Building a superpotential for a potential that changes its power, one function at a time

In the continuum in three dimensions, H = −∇² + V(r) (ħ = 1, mass ½), with V(r) = 30√(1 + r⁴). Bound the lowest level E with ℓ = 3 and with ℓ = 6 by factorizing H. Errors are relative to the kinetic energy.

Bounds are rounded outwards (lower ones down, upper ones up). Errors come from the printed numbers, unless stated otherwise.

For ℓ = 3 and any φ(r), let A = d/dr − 4/r + φ. On reduced radial functions H = A†A + L, where L = V + φ′ + 8φ/r − φ², so E ≥ inf L (Barta), as A†A ≥ 0. If the solution of Au = 0 has a finite norm and energy, it gives the upper bound ⟨L⟩. Maximizing inf L is a convex problem. Of 33 candidate terms, each step adds the one that does best and can be rounded and proved in interval arithmetic, with near ties going to the shorter formula. A few of the others, picked by rank, are compared with it, using unrounded and uncertified optima. The tables give each step's bounds, L at a few radii, and the time to round and prove the lower bound. Errors are measured from the middle of the node count's interval.

1. Alone, r leaves an error of 5.2%. Using r/√(4 + r²) instead would make it 1.9 times as large, and using r/(4 + r²) instead would make it 2.7 times as large. With φ = 4.6r, L = 41.4 − 21.16r² + 30√(1 + r⁴) ≥ 62.6, tightest at r ≈ 1.0. Here u = r⁴ exp(−2.3r²).
2. Adding r e^(−r²) removes 98% of the error. That gain would be 88% as large with r/(1 + r²), under 1% with e^(−r) and under 1% with a constant. With φ = 5.094r − 1.353r e^(−r²), L = 45.846 − 25.948836r² + 30√(1 + r⁴) − 12.177e^(−r²) + 16.490364r²e^(−r²) − 1.830609r²e^(−2r²) ≥ 63.662, tightest at r ≈ 1.1. Here u = r⁴ exp(−2.547r² − 0.6765e^(−r²)).
3. Adding r/√(4 + r²) removes 54% of the error. That gain would be 99% as large with r e^(−0.25r²), 98% with 1/√r and 96% with √r. With φ = 5.35r − 1.3r e^(−r²) − 0.614r/√(4 + r²), L = 48.15 − 28.6225r² + 30√(1 + r⁴) − 5.526/√(4 + r²) + 6.5698r²/√(4 + r²) − 0.376996r²/(4 + r²) + 0.614r²/(4 + r²)^(3/2) − 11.7e^(−r²) + 16.51r²e^(−r²) − 1.5964r²e^(−r²)/√(4 + r²) − 1.69r²e^(−2r²) ≥ 63.6734, tightest at r ≈ 0.86 and 1.3.

A validated node count gives 63.6831431 < E < 63.6831432, with a kinetic energy near 20.9.
step | lower | error | upper | error | L(0.4) | L(0.73) | L(0.95) | L(1.2) | L(2) | time
1 | 62.6 | 5.2% | 63.729 | 0.22% | 68.4 | 64.1 | 62.7 | 63.5 | 80.5 | 8 ms
2 | 63.662 | 0.10% | 63.68325 | 0.00051% | 63.735 | 63.687 | 63.664 | 63.668 | 66.73 | 60 ms
3 | 63.6734 | 0.047% | 63.683165 | 0.00010% | 63.7330 | 63.6816 | 63.6762 | 63.6761 | 65.56 | 0.1 s

Refitting without one term multiplies the final unrounded error by 40 (r), 91 (r e^(−r²)) and 2.2 (r/√(4 + r²)).

For ℓ = 6, L = V + φ′ + 14φ/r − φ².

1. Alone, r leaves an error of 1.9%. Using r/√(25 + r²) instead would make it 1.4 times as large, and using r/(25 + r²) instead would make it 1.8 times as large. With φ = 5r, L = 75 − 25r² + 30√(1 + r⁴) ≥ 91.58, tightest at r ≈ 1.2. Here u = r⁷ exp(−2.5r²).
2. Adding r e^(−r²) removes 97% of the error. That gain would be 84% as large with r/(1 + r²). With φ = 5.213r − 1.058r e^(−r²), L = 78.195 − 27.175369r² + 30√(1 + r⁴) − 15.87e^(−r²) + 13.146708r²e^(−r²) − 1.119364r²e^(−2r²) ≥ 92.286, tightest at r ≈ 0.87 and 1.3. Here u = r⁷ exp(−2.6065r² − 0.529e^(−r²)).
3. Adding r/√(1 + r²) removes 60% of the error. That gain would be 89% as large with r e^(−0.25r²). With φ = 5.47r − 0.807r e^(−r²) − 0.4887r/√(1 + r²), L = 82.05 − 29.9209r² + 30√(1 + r⁴) − 7.3305/√(1 + r²) + 5.346378r²/√(1 + r²) − 0.23882769r²/(1 + r²) + 0.4887r²/(1 + r²)^(3/2) − 12.105e^(−r²) + 10.44258r²e^(−r²) − 0.7887618r²e^(−r²)/√(1 + r²) − 0.651249r²e^(−2r²) ≥ 92.301, tightest at r ≈ 1.0 and 1.4.

A validated node count gives 92.3110818 < E < 92.3110819, with a kinetic energy near 37.5.
step | lower | error | upper | error | L(0.7) | L(0.98) | L(1.2) | L(1.4) | L(2) | time
1 | 91.58 | 1.9% | 92.335 | 0.064% | 96.16 | 92.58 | 91.60 | 92.01 | 98.69 | 8 ms
2 | 92.286 | 0.067% | 92.31132 | 0.00064% | 92.305 | 92.292 | 92.292 | 92.293 | 93.86 | 50 ms
3 | 92.301 | 0.027% | 92.311100 | 0.000048% | 92.396 | 92.301 | 92.308 | 92.302 | 92.846 | 0.1 s

At step 3 the dual optimum (uncertified), the lowest-energy distribution that these terms can't rule out, puts probabilities 0.542 and 0.458 at r ≈ 1.01 and 1.44. Its ⟨r⟩ ≈ 1.21 and ⟨V⟩ ≈ 54.9 compare with the true 1.21 and 54.8.

These factorizations alone put the excitation energy between 28.617 and 28.638.